The spinless Salpeter equation for a particle of mass 1 in an inverse power

In the continuum in three dimensions (ħ = c = 1), H = √(p² + 1) + V(r), with V = −0.4/r^(3/4). Bound the lowest level E for ℓ = 0, 1 and 2. Gaps are relative to the binding energy below 1.

Bounds are rounded outwards (lower ones down, upper ones up). Gaps and other percentages come from the printed numbers.

Two local substitutes for the root give lower bounds. One is Herbst's inequality, which in the sector ℓ is |p| ≥ C/r with C = 2Γ(ℓ/2 + 1)²/Γ(ℓ/2 + ½)². It's applied after √(p² + 1) ≥ s|p| + √(1 − s²) for any s in [0, 1]. The other uses that the square root is operator monotone: for any φ(r), 1 + p² ≥ M = 1 + φ′ + (2ℓ + 2)φ/r − φ², so H ≥ V + √M if M ≥ 0. From above, the root lies below each tangent (1 + p² + μ²)/(2μ), which gives a Schrödinger operator, and Ritz's method can take it exactly in momentum space. All bounds are proved in interval arithmetic. Brackets show the gap to the best bound on the other side.

For ℓ = 0, where the binding energy is about 0.120 (uncertified):
- With C = 2/π and s = 0.49, V + 0.49C/r ≥ −0.089, with its minimum at r ≈ 1.2, and the mass adds about 0.8717, so E ≥ 0.782 (82%).
- φ = 0.5/r gives M = 0.25/r² + 1 and E ≥ 0.705 (146%), tightest at r ≈ 0.74.
- φ = 0.14/r + 0.436r/(0.5 + r) gives M = 0.1204/r² + 1 + 1.18592/(0.5 + r) − 0.436r/(0.5 + r)² − 0.190096r²/(0.5 + r)² and E ≥ 0.8758 (3.5%), tightest at r ≈ 0.61 and 4.0.
- φ = 0.07/r + 0.4464r/(0.5 + r) + 0.112e^(−r) gives M = 0.0651/r² + 1 + 1.276704/(0.5 + r) − 0.4464r/(0.5 + r)² − 0.19927296r²/(0.5 + r)² + 0.20832e^(−r)/r − 0.112e^(−r) − 0.0999936r e^(−r)/(0.5 + r) − 0.012544e^(−2r) and E ≥ 0.8777 (1.9%), tightest at r ≈ 2.0 and 7.1.
- The best φ solves a Klein–Gordon problem: a validated node count shows 1 + p² ≥ max(0.8787 − V, 0)², so E ≥ 0.8787 (1.1%).
- The nonrelativistic tangent μ = 1 adds 1 to the level of p²/2 + V, at most −0.11275, so E ≤ 0.8873 (7.2%).
- The tangent μ = 1.073 adds about 1.00248 to the level of p²/2.146 + V, at most −0.11762, so E ≤ 0.8849 (5.2%).
- The radial function e^(−0.43r) has ⟨V⟩ ≈ −0.20236 and ⟨p²⟩ = 0.1849, so Jensen's inequality would put its kinetic term below 1.08854. Its momentum density, ∝ p²/(p² + 0.1849)⁴, gives about 1.08256, so E ≤ 0.8802 (1.3%).
- Polynomials of 4, 6 and 8 terms times e^(−0.8r) give E ≤ 0.880245, 0.879994 and 0.879977 (0.9 s).
So 0.8787 ≤ E ≤ 0.879977, a gap of 1.1%. The last Ritz step gained 1.3% of that.

For ℓ = 1, where the binding energy is about 0.0519 (uncertified):
- With C = π/2 and s = 0.29, V + 0.29C/r ≥ −0.02857, with its minimum at r ≈ 5.3, and the mass adds about 0.95703, so E ≥ 0.9284 (38%).
- φ = 1.5/r gives M = 2.25/r² + 1 and E ≥ 0.9243 (46%), tightest at r ≈ 4.8.
- φ = 0.2/r + 0.2874r/(2 + r) gives M = 0.56/r² + 1 + 1.32204/(2 + r) − 0.2874r/(2 + r)² − 0.08259876r²/(2 + r)² and E ≥ 0.94791 (0.34%), tightest at r ≈ 10.
- φ = 0.15/r + 0.292r/(2 + r) + 0.01292r e^(−0.5r) gives M = 0.4275/r² + 1 + 1.3724/(2 + r) + 0.060724e^(−0.5r) − 0.00646r e^(−0.5r) − 0.292r/(2 + r)² − 0.085264r²/(2 + r)² − 0.00754528r²e^(−0.5r)/(2 + r) − 0.0001669264r²e^(−r) and E ≥ 0.948023 (0.12%), tightest at r ≈ 2.5, 6.8 and 14.
- The best φ gives E ≥ 0.948067 (0.038%).
- The nonrelativistic tangent μ = 1 adds 1 to the level of p²/2 + V, at most −0.0509603, so E ≤ 0.949040 (1.9%).
- The tangent μ = 1.032 adds about 1.0004961 to the level of p²/2.064 + V, at most −0.0519325, so E ≤ 0.948564 (0.96%).
- The radial function r e^(−0.26r) has ⟨V⟩ ≈ −0.0845567 and ⟨p²⟩ = 0.0676, so Jensen's inequality would put its kinetic term below 1.0332474. Its momentum density, ∝ p⁴/(p² + 0.0676)⁶, gives about 1.0326662, so E ≤ 0.948110 (0.083%).
- Polynomials of 4, 6 and 8 terms times r e^(−0.4r) give E ≤ 0.94809321, 0.94808667 and 0.94808655 (1.2 s).
So 0.948067 ≤ E ≤ 0.94808655, a gap of 0.038%. The last Ritz step gained 0.61% of that.

For ℓ = 2, where the binding energy is about 0.0320 (uncertified):
- With C = 8/π and s = 0.22, V + 0.22C/r ≥ −0.01536, with its minimum at r ≈ 12, and the mass adds about 0.97550, so E ≥ 0.9601 (25%).
- φ = 2.5/r gives M = 6.25/r² + 1 and E ≥ 0.9592 (27%), tightest at r ≈ 11.
- φ = 0.37/r + 0.2315r/(5 + r) gives M = 1.7131/r² + 1 + 1.44919/(5 + r) − 0.2315r/(5 + r)² − 0.05359225r²/(5 + r)² and E ≥ 0.967916 (0.21%), tightest at r ≈ 11 and 25.
- φ = 0.358/r + 0.23141r/(5 + r) − 0.145e^(−0.5r) gives M = 1.661836/r² + 1 + 1.45418044/(5 + r) − 0.76618e^(−0.5r)/r + 0.0725e^(−0.5r) − 0.23141r/(5 + r)² − 0.0535505881r²/(5 + r)² + 0.0671089r e^(−0.5r)/(5 + r) − 0.021025e^(−r) and E ≥ 0.967973 (0.036%), tightest at r ≈ 12 and 24.
- The best φ gives E ≥ 0.9679828 (0.0050%).
- The nonrelativistic tangent μ = 1 adds 1 to the level of p²/2 + V, at most −0.03171373, so E ≤ 0.9682863 (0.95%).
- The tangent μ = 1.019 adds about 1.00017713 to the level of p²/2.038 + V, at most −0.03207391, so E ≤ 0.9681033 (0.38%).
- The radial function r² e^(−0.2r) has ⟨V⟩ ≈ −0.05165563 and ⟨p²⟩ = 0.04, so Jensen's inequality would put its kinetic term below 1.01980391. Its momentum density, ∝ p⁶/(p² + 0.04)⁸, gives about 1.01966213, so E ≤ 0.9680065 (0.074%).
- Polynomials of 4, 6 and 8 terms times r² e^(−0.3r) give E ≤ 0.967988306, 0.967984418 and 0.967984405 (1.1 s).
So 0.9679828 ≤ E ≤ 0.967984405, a gap of 0.0050%. The last Ritz step gained 0.81% of that.

The step from ℓ = 0 to ℓ = 1 is therefore between 0.0680 and 0.0694.